The ground-state spin of Fe₈ as a butterfly with four outer sites

Sites 1, 2 are Fe²⁺ (s = 2); sites 3…8 are Fe³⁺ (s = 5/2). H = Σ J Sᵢ·Sⱼ over 13 bonds (model values, cm⁻¹):
J = 10 on 3–5, 3–7, 4–6, 4–8
J = 6 on 1–5, 1–6, 2–7, 2–8
J = 4 on 1–2
J = −4 on 1–3, 1–4, 2–3, 2–4
Without diagonalizing, which total spin from 0 to 19 has the least energy E(S)? M is the total Sᶻ.

Bounds are rounded outwards (lower ones down, upper ones up). Differences and the percentage come from the printed bounds.

Lieb–Mattis fails on the loop 1–2–3–1, with its 1 antiferromagnetic bond. A best collinear state turns 5, 6, 7, 8 down and frustrates 1–2, for an energy −466 + 2×16 = −434 and |M| = 1.

S(A) sums the spins on the sites A, and a ⊗ b → c gives the sizes of two spins and of their sum. In a coupled state Sᵢ acts as gᵢS(A) (projection theorem), with g = 1 at first. Joining A to B adds the energy K times the product S(A)·S(B), where K = Σ J gᵢgⱼ over the bonds between them:
  Align S(1,2) to 4: g = 1/2, inner bonds 4×4 = 16.
  Align S(5,7) to 5: g = 1/2.
  Align S(6,8) to 5: g = 1/2.
  S₃ with S(5,7), 5/2 ⊗ 5 → 5/2: product (8.75 − 8.75 − 30)/2 = −15, K = 2×10×(1/2) = 10, energy −150; g scales by (8.75 − 15)/8.75 = −5/7 and 12/7.
  S₄ with S(6,8), 5/2 ⊗ 5 → 5/2: product (8.75 − 8.75 − 30)/2 = −15, K = 2×10×(1/2) = 10, energy −150; g scales by (8.75 − 15)/8.75 = −5/7 and 12/7.
  S(3,5,7) with S(4,6,8), 5/2 ⊗ 5/2 → 5: product (30 − 8.75 − 8.75)/2 = 6.25, K = 0, energy 0; g scales by 1/2 and 1/2.
  S(1,2) with S(3…8), 4 ⊗ 5 → 1: product (2 − 20 − 30)/2 = −24, K = −4×4×(−5/14)×(1/2) + 4×6×(3/7)×(1/2) = 8, energy −192.
So min E ≤ 16 − 2×150 − 192 = −476, with S = 1. A matrix-product state certifies E(1) ≤ −491.97. Any sector with a lower bound above that is out.

Split H − 38M into solvable pieces, whose minima add up to a lower bound. M′ is a piece's own M:
  4 S₁·S₂ − 8M′ is least at 2 ⊗ 2 → 1: 4×(−5) − 8×1 = −28
  −4 S₁·S₃ is least at 2 ⊗ 5/2 → 9/2: 4×(−5) = −20; likewise S₁·S₄, S₂·S₃ and S₂·S₄
  6 S₁·S₅ − 15M′ is least at 2 ⊗ 5/2 → 3/2: 6×(−5.5) − 15×(3/2) = −55.5; likewise S₁·S₆, S₂·S₇ and S₂·S₈
  7.5 S₃·S₅ − 15M′ is least at 5/2 ⊗ 5/2 → 1: 7.5×(−7.75) − 15×1 = −73.125; likewise S₃·S₇, S₄·S₆ and S₄·S₈
  2.5 S₃·S(5,7) − 8M′ is least at 5/2 ⊗ 5 → 5/2: 2.5×(−15) − 8×(5/2) = −57.5; likewise S₄·S(6,8)
Bonds in several pieces get their full J: 7.5 + 2.5 = 10 on 3–5 (and bonds equivalent by symmetry). The pieces' fields total 2×15 + 8 = 38 on every site. The sum is −28 − 4×20 − 4×55.5 − 4×73.125 − 2×57.5 = −737.5, so at M = S, E(S) ≥ −737.5 + 38S. That reaches −491.97 at S ≈ 6.46, and excludes S ≥ 7.

A moment bound minimizes ⟨H⟩ requiring only ⟨O†O⟩ ≥ 0 for spin polynomials O of a given degree (at degree 3, scalars and vectors on connected sites), and that S² acts as S(S+1) in the moments used. Optimality adds two facts about a sector's lowest state: ⟨[H, Sᵢ·Sⱼ×Sₖ]⟩ = 0, and ⟨[O, [H, O]]⟩ ≥ 0 for O = Σ c Sᵢ·Sⱼ. Certified bounds on E(S) (costs are for S = 1), with a dash where one wasn't run:
S | multiplets | degree 1 (10 moments, <0.1 s) ≥ | degree 2 (128, 0.1 s) ≥ | + optimality (128, 0.2 s) ≥ | + degree 3 (645, 0.8 s) ≥ | trial ≤
0 | 2085 | −587.29 | −471.50 | −470.99 | −469.51 | −469.41
1 | 6005 | −613.92 | −492.89 | −492.62 | −492.00 | −491.97
2 | 9225 | −606.01 | −485.07 | −484.63 | −483.67 | −483.59
3 | 11,425 | −594.12 | −472.92 | – | – | –
4 | 12,460 | −578.26 | −456.63 | – | – | –
5 | 12,370 | −558.41 | −436.17 | – | – | –
6 | 11,355 | −534.56 | −411.53 | – | – | –
The spins not listed are already excluded.

Degree 1 removes none; degree 2 removes S = 0 and 2 to 6. E(1) is enclosed to 0.03 cm⁻¹ (0.0061% of 491.97). So the ground state has S = 1, as the collinear state suggests. The lowest level of another spin lies between −483.67 + 491.97 = 8.3 and −483.59 + 492 = 8.41 cm⁻¹ higher.

Uncertified mean ⟨Sᶻᵢ⟩ at M = S = 1 in the last relaxation (trial state in brackets): −0.98 (−0.98) on {1,2}, −1.20 (−1.20) on {3,4}, 1.34 (1.34) on {5,6,7,8}.